⁹Be in the p3/2–p1/2 shell model with pairing and quadrupole forces, spin 5/2

⁹Be is modelled as two protons and three neutrons outside an inert ⁴He core, in the finite basis of the orbits 0p3/2 and 0p1/2 at ε = 0 and 3 MeV. They interact only through isovector pairing of time-reversed states, with G = 1.5 MeV (so that a J = 0 pair in one orbit gains (j + ½)G), and the force −0.7 MeV·(r₁r₂/b²)² P₂(cos θ₁₂) between distinct nucleons, for oscillator orbitals of length b. Bound E, the lowest of the 16 levels with spin I = 5/2.

After allowing for any numerical error, bounds are rounded outwards (lower ones down, upper ones up). Gaps come from the printed numbers, and each set of other percentages is rounded to sum to 100%, counting any unlisted rest.

Diagonal elements of the interaction V, in MeV:
p3/2–p3/2, J = 0…3: −3.88, −0.17, 0.53, −0.17
p3/2–p1/2, J = 1, 2: −0.88, −0.17 (T = 0) and 0.88, 0.17 (T = 1)
p1/2–p1/2, J = 0, 1: −1.50, 0
Between J = 0 pairs in p3/2, p1/2, V ≈ [−3.88, −3.36; −3.36, −1.50].

Average over all determinants of protons (p3/2)², neutrons (p3/2)³. Pair counts times means of the unrounded V, isospin 0 then 1, are 3.75·(−0.175) + 6.25·(−0.208) for p3/2–p3/2. With Σε = 0, this centroid, taken without regard to spin, is −1.96.

H is the sum over 10 pairs of V + (ε₁ + ε₂)/4, whose lowest eigenvalues, with their (J, T), are at least −5.816 (0, 1), −1.315 (1, 0), −0.176 (3, 0) and 0.191 (2, 1). So E ≥ 10·(−5.816) ≥ −58.16. By Sasaki's bound one pair state holds at most (5 − 1)/2 = 2 pairs, so filling the multiplets gives E ≥ 6·(−5.816) + 4·(−1.315) ≥ −40.16.

Minimizing ⟨H⟩ over two-body density matrices that obey necessary conditions gives a lower bound. Coupled to good angular momentum, the matrix has 15 entries, with ⟨I²⟩ = 35/4 (which fixes the spin only on average) and ⟨T²⟩ ≥ 3/4. D, Q and G require ⟨O†O⟩ ≥ 0 for O = aa, a†a† and a†a, and T1 and T2 require ⟨O†O + OO†⟩ ≥ 0 for a†a†a† and a†a†a, in blocks labelled by the rank and isospin of O. Where a row's optimum clearly violates a block not yet imposed, one is named.
conditions | blocks, largest size | E ≥ | gap | violated eigenvalue | time
D | 6, 3 | −29.03 | 1052% | G(1, 0): −1.1 | 20 ms
DQ | 12, 3 | −29.03 | 1052% | G(1, 0): −1.1 | 20 ms
DG | 14, 4 | −11.17 | 292% | T2(3/2, 1/2): −0.21 | 20 ms
DQG | 20, 4 | −11.17 | 292% | T2(3/2, 1/2): −0.21 | 30 ms
+T1 | 27, 5 | −9.24 | 210% | T2(1/2, 1/2): −0.086 | 30 ms
+T2 | 36, 17 | −7.92 | 154% | – | 60 ms
From above, diagonalization (27 states, 20 ms) gives −4.31. So −7.92 ≤ E ≤ −4.31 MeV, with the lower bound from the +T2 row, whose own certificate isn't printed. Gaps to that upper bound are shares of 2.35 MeV, the trial state's gain below the centroid.

In the trial state, the DQG certificate's squares make up its gap of 6.86 MeV (G 96%, D 4%). Of its 8 G blocks, these matter most. Listed, from unrounded values, are the lowest eigenvalue at the DQ optimum, the MeV lost if the block is dropped, its squares' value in the trial state, and the main transitions in its leading square.
block | eigenvalue | loss | value | transitions
(1, 0) | −1.15 | 2.6 | 1.45 | 55% p1/2→p1/2, 30% p1/2→p3/2, 9% p3/2→p1/2
(2, 0) | −0.58 | 0.98 | 1.60 | 70% p1/2→p3/2, 30% p3/2→p1/2
(1, 1) | −0.39 | 0.46 | 1.53 | 62% p3/2→p3/2, 29% p1/2→p3/2, 6% p3/2→p1/2
(3, 0) | −0.18 | 0.15 | 1.99 | 100% p3/2→p3/2

The orbits' occupations (uncertified), and the number of pairs in the fullest J = 0 isotriplet:
optimum | p3/2 | p1/2 | pairs
DQ | 3.36 | 1.64 | 5.63
DQG | 4.19 | 0.81 | 2.28
+T1 | 4.25 | 0.75 | 2.05
+T2 | 4.45 | 0.55 | 1.77
diagonalization | 3.96 | 1.04 | 1.17

The lowest level of each of these spins, with the same H, has these two lower bounds and upper bound:
I | DQG | +T2 | E ≤
1/2 | −13.87 | −12.25 | −7.73
3/2 | −12.90 | −10.99 | −9.09
5/2 | −11.17 | −7.92 | −4.31
7/2 | −7.39 | −2.93 | −2.09
9/2 | −1.14 | 4.46 | 4.49
These figures can't order I = 1/2 against I = 3/2. Above the I = 3/2 level, I = 5/2 lies at 1.17 to 6.68, I = 7/2 lies at 6.16 to 8.90 and I = 9/2 lies at 13.55 to 15.48 MeV. A mixture of the I = 3/2 and 7/2 trial states has the same ⟨I²⟩ as I = 5/2 and an energy of at most −6.17, so no further positivity condition could lift that spin's bound above that energy.